Local energies of the spin-(½, 1) Ising–Heisenberg two-leg ladder

Each cell n ∈ ℤ has spins aₙ and bₙ of lengths ½ and 1 (ħ = 1), and

H = Σₙ [aₙ·aₙ₊₁ + bₙ·bₙ₊₁ + 1.5 aᶻₙbᶻₙ].

Bound the ground-state energy per cell, e, by Barta's inequality with Jastrow functions.

Bounds are rounded outwards (lower ones down, upper ones and ⟨H⟩ up). Gaps come from the printed bounds.

Turning a₁, b₁, a₃, b₃, … by π about z leaves no positive off-diagonal element. The ground state is then nonnegative, so for any ψ > 0, e is an average of the local energy Hψ/ψ per cell over configurations, and at least its minimum. For spins of length s and z component m, put ψ = φ Π √binomial(2s, s + m). A step from m to m ± 1 then contributes s ∓ m in place of a square root. A pattern lists the sites in the order a₁, b₁, a₂, … and repeats. In patterns, +, 0 and − are m = 1, 0 and −1.

For φ = 1 the local energy is 2 on ↑+, −0.75 on ↑0, 0.5 on ↑−, −0.375 on ↑+↑0, −2.75 on ↑+↑−, −3 on ↑+↓− and −4.5 on ↑−↓+, and a search of all patterns finds nothing lower than −4.5.

For φ = Πₙ u^((bᶻₙ)²), lowering aᶻₙ and raising aᶻₙ₊₁ multiplies φ by 1; lowering bᶻₙ and raising bᶻₙ₊₁, by u^(−2bᶻₙ + 2bᶻₙ₊₁ + 2) (with the values before the move).

pattern | local energy | at u = 8/5
↑+ | 2 | 2.0000
↑0 | 0.25 − u² | −2.3100
↑− | 0.5 | 0.5000
↑+↑0 | −0.375 | −0.3750
↑0↓0 | −0.75 − u² | −3.3100
↑−↓+ | −2.5 − 2u⁻² | −3.2813

Each piece of the local energy depends on at most three consecutive spins, so a configuration is a path through overlapping words, and the lowest is a cycle. The table shows a few, including the lowest from a search of them all, the pattern ↑0↓0, so e ≥ −3.31.

For φ = Πₙ u^(2 aᶻₙbᶻₙ) v^((bᶻₙ)²) w^(2 bᶻₙaᶻₙ₊₁), lowering aᶻₙ and raising aᶻₙ₊₁ multiplies φ by u^(−2bᶻₙ + 2bᶻₙ₊₁) w^(−2bᶻₙ₋₁ + 2bᶻₙ); lowering bᶻₙ and raising bᶻₙ₊₁, by u^(−2aᶻₙ + 2aᶻₙ₊₁) v^(−2bᶻₙ + 2bᶻₙ₊₁ + 2) w^(−2aᶻₙ₊₁ + 2aᶻₙ₊₂).

pattern | local energy | at u = 11/12, v = 10/7, w = 12/11
↑+ | 2 | 2.0000
↑0 | 0.25 − v² | −1.7908
↑− | 0.5 | 0.5000
↑+↑0 | −0.375 | −0.3750
↑+↓− | −0.5 − 0.5u⁻⁴w⁴ − 2u⁻²v⁻²w² | −2.8909
↑0↓0 | −0.75 − 0.5(u⁻²v²w² + u²v²w⁻²) | −2.9157
↑−↓+ | −2 − 2u²v⁻²w⁻² − 0.5u⁴w⁻⁴ | −2.94121

With words of five spins, the search finds no cycle below the pattern ↑−↓+, so e ≥ −2.9413.

For φ = Πₙ u^(2 aᶻₙbᶻₙ) v^(2 aᶻₙaᶻₙ₊₁) w^(bᶻₙbᶻₙ₊₁), lowering aᶻₙ and raising aᶻₙ₊₁ multiplies φ by u^(−2bᶻₙ + 2bᶻₙ₊₁) v^(−2aᶻₙ₋₁ + 2aᶻₙ₊₂); lowering bᶻₙ and raising bᶻₙ₊₁, by u^(−2aᶻₙ + 2aᶻₙ₊₁) w^(−bᶻₙ₋₁ + bᶻₙ − bᶻₙ₊₁ + bᶻₙ₊₂ − 1).

pattern | local energy | at u = 6/7, v = 5/7, w = 3/5
↑+ | 2 | 2.0000
↑0 | 0.25 − w⁻¹ | −1.4167
↑− | 0.5 | 0.5000
↑+↑0 | 0.625 − w | 0.0250
↑0↓0 | −0.25 − 0.5(u⁻²w⁻¹ + v² + u²w⁻¹) | −2.2516
↑−↓+ | −2 − 2u²w³ − 0.5u⁴v² | −2.4551
↑+↓+↓−↑− | −0.25v⁻² − w⁻¹ | −2.1567
↑+↓0↓−↑0 | 0.375 − 0.25u⁻²v⁻² − 0.5(u⁻²w⁻¹ + w⁻¹) | −2.2595

With words of seven spins, the search finds no cycle below the pattern ↑−↓+, so e ≥ −2.4551.

A matrix-product state of bond dimension 32 gives e ≤ −2.294. Each row below optimizes one factor for every product of z components of its type and of even degree. Distances count places in the order above. The factors printed above were simplified, so a row of the same type can do better. A gap is the distance to −2.294 as a fraction of |e| ≈ 2.294.

products | factors | e ≥ | gap | some lowest patterns | ⟨H⟩ in ψ | time
one site | 1 | −3.289 | 43% | ↑0↓0, ↑−↓+ | −1.061 | 0.01 s
pairs, distance ≤ 1 | 3 | −2.928 | 28% | ↑+↓−, ↑0↓0, ↑−↓+ | −1.208 | 0.01 s
pairs, distance ≤ 2 | 5 | −2.394 | 4.4% | ↑0↓0, ↑−↓+, ↑+↓+↓−↑− | −1.838 | 0.03 s
pairs, distance ≤ 3 | 7 | −2.350 | 2.4% | ↑0↓0, ↑−↓+, ↑+↓+↑−↓− | −1.885 | 0.07 s
pairs, distance ≤ 4 | 9 | −2.348 | 2.4% | ↑0↓0, ↑−↓+, ↑+↑−↓+↓− | −1.846 | 0.4 s
degree ≤ 4, distance ≤ 2 | 9 | −2.371 | 3.4% | ↑0↓0, ↑−↓+, ↑+↑+↓−↓− | −1.850 | 0.05 s
degree ≤ 4, distance ≤ 3 | 19 | −2.338 | 1.9% | ↑+↓−, ↑0↓0, ↑−↓+ | −1.894 | 0.3 s

So local energies and that state give −2.338 ≤ e ≤ −2.294. The lower bound comes from the optimized factors of the row “degree ≤ 4, distance ≤ 3”, by a separate certificate that is not printed. For comparison, locally translation-invariant density matrices on seven spins give e ≥ −2.330 (1 s), a gap of 0.036, which is 1.2 times narrower than the 0.044 of local energies. Altogether, with those density matrices, −2.330 ≤ e ≤ −2.294.